Forces and potentials from energy bounds for ¹A′ and ³A″ in BHeH⁶⁺ (isosceles triangle with apex angle 120°, R = 1 bohr)

Two electrons move in the continuum around fixed nuclei: He and H are each a distance R from B, at an angle of 120°, where R = 1. In atomic units Ĥ = h₁ + h₂ + 1/r₁₂, with h = −∇²/2 − 2/r_He − 5/r_B − 1/r_H. Energies omit the nuclear repulsion, 5/1 + 10/1 + 2/1.732 ≈ 16.155. The point group is Cs, with He at (0.82, 0, 0), B at (−0.17, −0.13, 0) and H at (−0.78, 0.66, 0). In each of the sectors ¹A′ (totally symmetric) and ³A″ (transforming like z), the levels are E₀ ≤ E₁ ≤ …, with each multiplet counted once. What does an enclosure of E₀ prove about the exact state?

Bounds are rounded outwards (lower ones and ρ down, upper ones up), and the factor 2λ + 2c − s is rounded up. Relative widths come from the printed numbers.

Certified lower bounds on the levels of h include −15.517 (1a′), −7.311 (2a′), −6.089 (3a′), −5.634 (1a″), −3.396 (2a″) and −3.147 (3a″). Their sums bound the levels of Ĥ, as the repulsion is positive. Bazley's projection, 1/r₁₂ ≥ (Q r₁₂ Q)⁻¹ with Q spanned by the pairs of 28 orbitals, restores part of it:

sector | some low configurations without repulsion | Bazley's E₀ ≥ | Bazley's E₁ ≥
¹A′ | (1a′)² −31.034, 1a′ 2a′ −22.828, 1a′ 3a′ −21.606 | −28.304 | −21.603
³A″ | 1a′ 1a″ −21.151, 1a′ 2a″ −18.913, 1a′ 3a″ −18.664 | −19.991 | −18.180

A normalized ψ of K correlated Gaussians has λ = ⟨Ĥ⟩ and r = (Ĥ − λ)ψ. Even with half its kinetic energy, h is certified to stay above −30. So with T the electrons' kinetic energy and any s > 0, Ĥ + c ≥ (T + s)/2 for c = 60 + s/2. Given ρ ≤ E₁ and μ ≥ ⟨r|(Ĥ + c)⁻¹|r⟩, the weighted Temple inequality bounds λ − E₀ by ε = μ(ρ + c)/(ρ − λ). Where Bazley's bound on E₀ is closer, ε is the distance to that. The part χ of ψ orthogonal to the exact state lies above ρ and has ⟨χ|Ĥ − E₀|χ⟩ ≤ ε, so ‖χ‖² ≤ b = ε/(ρ − λ) and ⟨χ|T|χ⟩ ≤ τ = 2ε + (2λ + 2c − s)b. By hydrogen's inequality ⟨χ|1/r|χ⟩ ≤ ‖χ‖‖∇χ‖, its 1/r₁₂ is at most √(bτ), and its Σ1/r over both electrons twice that. For an operator A ≥ 0, √⟨A⟩ obeys the triangle inequality, so the exact mean lies between the two values (√⟨ψ|A|ψ⟩ ± √⟨χ|A|χ⟩)², once the larger is divided by 1 − b. Each step is rounded outwards, with μ covering the rounding of λ, and each ± has one more unit in its last digit for the rounding of the root before it.

¹A′ has ρ = −21.603, s = 20 and c = 70. Some smaller bases give:

K | λ | μ | ε | b | τ | √(T in ψ) ± √τ | exact T
16 | −28.0658 | 0.0112 | 0.0839 | 0.0130 | 0.999 | 4.682 ± 1.001 | [13, 33]
32 | −28.07021 | 0.00130 | 0.00973 | 0.00151 | 0.116 | 4.682 ± 0.342 | [18.8, 25.3]
64 | −28.070710 | 0.000124 | 0.000928 | 0.000144 | 0.0111 | 4.682 ± 0.107 | [20.9, 23.0]

At K = 128 (15 s), λ = −28.0707553 and μ = 1.12×10⁻⁵. Rounding up, ε = 0.0000839, b = 0.0000839/6.4677553 = 1.30×10⁻⁵, τ = 2·0.0000839 + 63.86·1.30×10⁻⁵ = 0.000998 and √(bτ) = 0.000114.

A | mean in ψ | its root ± √(bound in χ) | exact mean | relative width
T | 21.92018 | 4.6819 ± 0.0317 | [21.62, 22.22] | 2.7%
1/r₁₂ | 2.80053 | 1.6735 ± 0.0108 | [2.764, 2.837] | 2.6%
Σ1/r_He | 2.04722 | 1.4308 ± 0.0152 | [2.003, 2.091] | 4.3%
Σ1/r_B | 9.33950 | 3.0561 ± 0.0152 | [9.24, 9.44] | 2.1%
Σ1/r_H | 1.99951 | 1.4140 ± 0.0152 | [1.956, 2.043] | 4.4%

³A″ has ρ = −18.18, s = 20 and c = 70. Some smaller bases give:

K | λ | μ | ε | b | τ | √(T in ψ) ± √τ | exact T
32 | −19.9710 | 0.00268 | 0.0200 | 0.0112 | 0.937 | 3.927 ± 0.969 | [8, 25]
64 | −19.9721 | 0.000485 | 0.0141 | 0.00787 | 0.659 | 3.927 ± 0.813 | [9, 23]
128 | −19.97230 | 8.43×10⁻⁵ | 0.00244 | 0.00137 | 0.115 | 3.927 ± 0.341 | [12.8, 18.3]

At K = 256 (81 s), λ = −19.972337 and μ = 2.26×10⁻⁵. Rounding up, ε = 0.000654, b = 0.000654/1.792337 = 0.000365, τ = 2·0.000654 + 80.06·0.000365 = 0.0306 and √(bτ) = 0.00335.

A | mean in ψ | its root ± √(bound in χ) | exact mean | relative width
T | 15.4245 | 3.927 ± 0.176 | [14.0, 16.9] | 19%
1/r₁₂ | 1.11824 | 1.0575 ± 0.0580 | [0.99, 1.25] | 23%
Σ1/r_He | 1.89651 | 1.3771 ± 0.0820 | [1.67, 2.13] | 24%
Σ1/r_B | 6.18580 | 2.4871 ± 0.0820 | [5.78, 6.61] | 13%
Σ1/r_H | 1.79307 | 1.3391 ± 0.0820 | [1.58, 2.03] | 25%

The total energy E is E₀ ∈ [λ − ε, λ] plus the centres' own [16.1547, 16.1548]. The virial theorem gives the force on a uniform stretch, −R dE/dR = E + ⟨T⟩:

state | E | E + ⟨T⟩ | dE/dR | the frame tends to
¹A′ | [−11.9162, −11.9159] | [9.7038, 10.3041] | [−10.31, −9.70] | expand
³A″ | [−3.8183, −3.8175] | [10.1817, 13.0825] | [−13.1, −10.1] | expand

The exact means are ordered (with overlapping ones in braces) as follows.
T: ³A″ < ¹A′
1/r₁₂: ³A″ < ¹A′
Σ1/r_He: {³A″, ¹A′}
Σ1/r_B: ³A″ < ¹A′
Σ1/r_H: {³A″, ¹A′}